Certified bond orders and spin correlations of tetravinylethylene in the Pariser–Parr–Pople model

The molecule is C₁₀H₁₂, with the SMILES C=CC(C=C)=C(C=C)C=C. Its 10 carbons, numbered in that order, have one π orbital each, and the nine bonds are 1–2–3–4–5, 6–7–8, 9–10, 3–6 and 6–9. The Hamiltonian is H = −t Σ hᵢⱼ + U Σ nᵢ↑nᵢ↓ + Σ Vᵢⱼ(nᵢ − 1)(nⱼ − 1), where hᵢⱼ = Σσ (c†ᵢσ cⱼσ + h.c.) hops along a bond. Here t = 2.4 eV and U = 11.26 eV. The geometry is idealized as flat, with bonds of 1.4 Å and 120° angles; 1–2–3–6, 6–3–4–5, 2–3–6–7, 3–6–7–8 and 3–6–9–10 are trans. The last sum has each pair of atoms once. At r Å apart, Vᵢⱼ is Ohno's form U/√(1 + (Ur/14.4)²) rounded to 0.01 eV, which at the shortest distances gives 7.59 eV at 1.40 Å, 5.25 eV at 2.425 Å and 4.68 eV at 2.80 Å.

Consider the lowest state of this finite lattice model with 10 π electrons and total spin S = Sᶻ = 0, or the equal mixture if there are several. We bound its expectation values of nine local operators X, such as h₁₂, n₁↑n₁↓ and S₁·S₂. A bond's order is ⟨hᵢⱼ⟩/2.

Bounds are rounded outwards (lower ones down, upper ones up). Ratios and percentages come from the printed numbers.

The Hückel levels are ±5.208, ±3.555, ±2.400 (twice) and ±0.747 eV, so 10 free electrons close a shell below a gap of 1.494 eV. Atom by atom, the frontier orbitals are (0.41, 0.13, −0.37, 0.13, 0.41, −0.37, 0.13, 0.41, 0.13, 0.41) at −0.747 eV and (0.41, −0.13, −0.37, −0.13, 0.41, 0.37, 0.13, −0.41, 0.13, −0.41) at 0.747 eV. A Lanczos vector of spin 0 over 63,504 determinants shows that the lowest singlet has ⟨H⟩ ≤ −20.1339 eV, against −18.5450 eV for the best determinant found, a correlation energy of 1.5889 eV. So that singlet's ⟨X⟩ lies between the least and greatest values over all moments that obey its ceiling on ⟨H⟩, make ⟨A†B⟩ a positive semidefinite matrix, and have ⟨A†Z⟩ = 0 for Z = Σnᵢ − 10 and the total Sᶻ and S⁺. They are also invariant under spin rotations, particle–hole conjugation and the four permutations of the atoms that preserve H. A and B run over 1, cᵢσ, nᵢ, nᵢ↑nᵢ↓, cᵢ↑cᵢ↓ and the spins Sᵢ and the families below, together with adjoints, spin-rotated images and i ↔ j.

level | added | moments | ⟨H⟩ ≥ | room under the ceiling | room/correlation energy | seconds for all X
1 | nᵢ↓cᵢ↑ on the 10 atoms | 91 | −23.4542 | 3.3203 | 209% | 0.8
2 | c†c and cc on all 45 pairs (the D, Q and G conditions); Sᶻᵢcⱼ↑ + S⁻ᵢcⱼ↓ on the 9 bonds | 511 | −20.3330 | 0.1991 | 13% | 13
3 | nᵢcⱼ↑ on the 9 bonds; c†ⱼ↓cᵢ↑cᵢ↓ on the 9 bonds; Sᶻᵢcₖ↑ + S⁻ᵢcₖ↓ on the 10 pairs i, k two bonds apart; the spin-½ parts of c†cc, one factor per atom, on the 10 connected triples | 1258 | −20.2240 | 0.0901 | 5.7% | 60
4 | stationarity conditions, ⟨[H, A†B]⟩ = 0, true of any eigenstate, for A and B of the form cᵢ↑ or nᵢ↓cᵢ↑ | 1275 | −20.2227 | 0.0888 | 5.6% | 59

Each end of each interval on ⟨X⟩ has its own verified certificate.

X | free electrons | level 1 | level 2 | level 3 | level 4 | symmetry-averaged trial state
h₁₂ | 1.758 | [0.85, 1.98] | [1.48, 1.80] | [1.553, 1.760] | [1.576, 1.747] | 1.686
h₂₃ | 0.905 | [0.19, 1.41] | [0.63, 1.02] | [0.681, 0.941] | [0.727, 0.896] | 0.792
h₃₆ | 1.270 | [−0.62, 1.97] | [0.85, 1.54] | [1.002, 1.467] | [1.053, 1.406] | 1.270
h₁₂ − h₂₃ | 0.853 | [−0.48, 1.76] | [0.49, 1.14] | [0.629, 1.063] | [0.697, 1.004] | 0.894
n₁↑n₁↓ | 0.250 | [0.02, 0.36] | [0.116, 0.188] | [0.129, 0.178] | [0.130, 0.178] | 0.155
n₃↑n₃↓ | 0.250 | [0.03, 0.45] | [0.134, 0.241] | [0.155, 0.224] | [0.158, 0.220] | 0.190
S₁·S₂ | −0.290 | [−0.66, 0.66] | [−0.479, −0.354] | [−0.459, −0.372] | [−0.455, −0.377] | −0.420
S₁·S₃ | 0.000 | [−0.65, 0.65] | [0.001, 0.100] | [0.023, 0.083] | [0.023, 0.082] | 0.053
S₂·S₃ | −0.077 | [−0.63, 0.63] | [−0.193, −0.057] | [−0.158, −0.066] | [−0.156, −0.068] | −0.101

Level 2 proves that bond 1–2 has a higher order than 2–3, that the interaction lowers ⟨n₁↑n₁↓⟩, that the interaction lowers ⟨S₁·S₂⟩, that the spins on atoms 1 and 3 are ferromagnetically correlated and that the interaction lowers ⟨n₃↑n₃↓⟩. Subtracting level 4's intervals of h₁₂ and h₂₃ would give [0.680, 1.020], 1.11 times as wide as bounding the difference itself. Stationarity narrows the intervals by 2% for S₁·S₃ up to 35% for h₂₃.

A worse trial state raises the ceiling. At level 3 the interval for h₂₃ then grows like this:

ceiling raised by | room | interval | width/√room
0 | 0.0901 | [0.681, 0.941] | 0.87
0.09 | 0.1801 | [0.626, 0.992] | 0.86
0.3 | 0.3901 | [0.538, 1.070] | 0.85
1 | 1.0901 | [0.357, 1.214] | 0.82

From the first row to the third, the width goes as the room to the power 0.49, near the ½ expected if the least energy at fixed ⟨X⟩ is quadratic in ⟨X⟩.